Ising model on the compressed body-centred tetragonal lattice, with J₁, J₂, Y and h

The infinite compressed body-centred tetragonal lattice consists of the integer points (x, y, z) with all three coordinates even or all odd, with metric R² = 2x² + 2y² + z². Each site has a spin σ = ±1, and H = Σ J σᵢσⱼ + Σ Y σᵢσⱼσₖσₗ − Σ h σᵢ, counting each pair once, with couplings labelled by symmetry class. Y acts on every image of the tetrahedron (1,1,−1), (0,0,0), (2,0,0), (1,1,1) (4 per site).

class | R² | example | pairs per site
1 | 4 | (0,0,0) to (0,0,2) | 1
2 | 5 | (0,0,0) to (1,1,1) | 4

Bound the ground-state energy per site, E₀, for (J₁, J₂, Y, h) = (4, 4, 1, 2), (4, 1, −1, 7) and (5, 1, 1, 2).

With spatial averages M = ⟨σ⟩, C = ⟨σᵢσⱼ⟩ and U = ⟨σᵢσⱼσₖσₗ⟩, the energy per site is E = J₁C₁ + 4J₂C₂ + 4YU − hM. An inequality that holds in every state of a small cluster can be averaged over all the cluster's symmetry images. That makes it a linear constraint on these moments in any configuration, periodic or not. Below, a, b, c, … are the values on a cluster's sites, in order, and brackets give the classes of their pairs. Each step adds a constraint that the last optimum violates, and minimizes E again. The steps were picked from a wider search, with the final certificate known.

For (4, 4, 1, 2), E = −2M + 4C₁ + 16C₂ + 4U. Term by term, E ≥ −26 at the moments (M, C₁, C₂, U) = (1, −1, −1, −1).
On the pair a (0,0,0), b (1,1,1) [in class 2], L₁ = ⟨(1−a)(1−b)⟩ = 1 − 2M + C₂ ≥ 0. It was −2 at the last optimum; now linear programming gives E ≥ −24 at (0, −1, −1, −1).
On the triangle a (0,0,0), b (1,1,1), c (0,0,2) [ac in class 1; ab, bc in 2], ⟨(a+b+c)²⟩ = 3 + 2C₁ + 4C₂ ≥ 1, as the sum is odd, so L₂ = 1 + C₁ + 2C₂ ≥ 0. It was −2; now E ≥ −16 at (0, 1, −1, −1).
On the tetrahedron a (1,1,−1), b (0,0,0), c (2,0,0), d (1,1,1), add these lines, whose means follow the arrows:
  ab + ac + bd + cd → 4C₂
  2abcd → 2U
Over 2⁴ states the least sum is −2, so L₃ = 1 + 2C₂ + U ≥ 0. It was −2; now E ≥ −9 at (1/2, −1, 0, −1).
On (0,0,0), (0,0,2) [in class 1], L₄ = ⟨(1−a)(1−b)⟩ = 1 − 2M + C₁ ≥ 0. It was −1; now E ≥ −26/3 at (1/3, −1/3, −1/3, −1/3).
The certificate is E + 26/3 = (2/3)L₁ + (11/3)L₂ + 4L₃ + (1/3)L₄, in which no term is negative. From above, a search of periodic cells suggests σ = −1 only where z ≡ 0 mod 3 (3-site cell). Per cell 2 of 3 and 8 of 12 pairs are antiparallel, which matches the optimum, so E₀ = −26/3.
Relative to the ordering energy (a uniformly random configuration’s energy minus this one’s), 26/3, the gap went 200%, 177%, 85%, 3.8%, 0, and dropping one constraint reopens it to 15% (L₁), 85% (L₂), 85% (L₃) or 3.8% (L₄). For general couplings the multipliers are (4J₂ + h − 2J₁ − 8Y)/3 on L₁, (2J₁ + 8J₂ − 16Y − h)/6 on L₂, 4Y on L₃ and (4J₁ − 8J₂ + 16Y + h)/6 on L₄. Varying h alone, the proof holds for 0 ≤ h ≤ 24. Above 24 the structure is beaten by σ = −1 only where x + y + z ≡ 0 mod 4 (4-site cell), with moments (1/2, 0, 0, −1).

For (4, 1, −1, 7), E = −7M + 4C₁ + 4C₂ − 4U. With L₁ to L₄, E ≥ −9 at (1/3, −1/3, −1/3, 1).
On the sites of L₃, add:
  −2(a + b + c + d) → −8M
  2ad → 2C₁
  ab + ac + bd + cd → 4C₂
  −2abcd → −2U
Over 2⁴ states the least sum is −4, so L₅ = 2 − 4M + C₁ + 2C₂ − U ≥ 0. It was −4/3; now E ≥ −8 at (0, −1, 0, 1).
The certificate is E + 8 = (1/4)L₂ + (7/4)L₅ + 2(1 + C₁) + (9/4)(1 − U). Take σ = −1 only where x + y + z ≡ 0, 1 mod 4 (4-site cell). Per cell 4 of 4 and 8 of 16 pairs are antiparallel, which matches the optimum, so E₀ = −8.
Relative to the ordering energy, 8, the gap went 13%, 0, and dropping one constraint reopens it to 6.3% (L₂) or 13% (L₅). As C₂ = (1/2)L₂ − (1/2)(1 + C₁), any configuration within ε of E₀ has −(1/4)ε ≤ C₂ ≤ 2ε.

For (5, 1, 1, 2), E = −2M + 5C₁ + 4C₂ + 4U. With L₁ to L₅, E ≥ −9 at (0, −1, 0, −1).
The certificate is E + 9 = 2L₂ + L₄ + 2(1 + C₁) + 4(1 + U). Take σ = −1 only where z ≡ 0, 1 mod 4 (4-site cell). Per cell 4 of 4 and 8 of 16 pairs are antiparallel, which matches the optimum, so E₀ = −9.
Relative to the ordering energy, 9, dropping one constraint reopens the gap to 11% (L₄). Dropping just L₂ costs nothing. The simpler choice of σ = −1 only where z ≡ 0 mod 3 (3-site cell) has moments (1/3, −1/3, −1/3, −1/3), so the certificate's nonzero terms are 1 + C₁ = 2/3 and 1 + U = 2/3, and it lies 2·(2/3) + 4·(2/3) = 4 above the lower bound.

The searches whose results were kept took 1 s.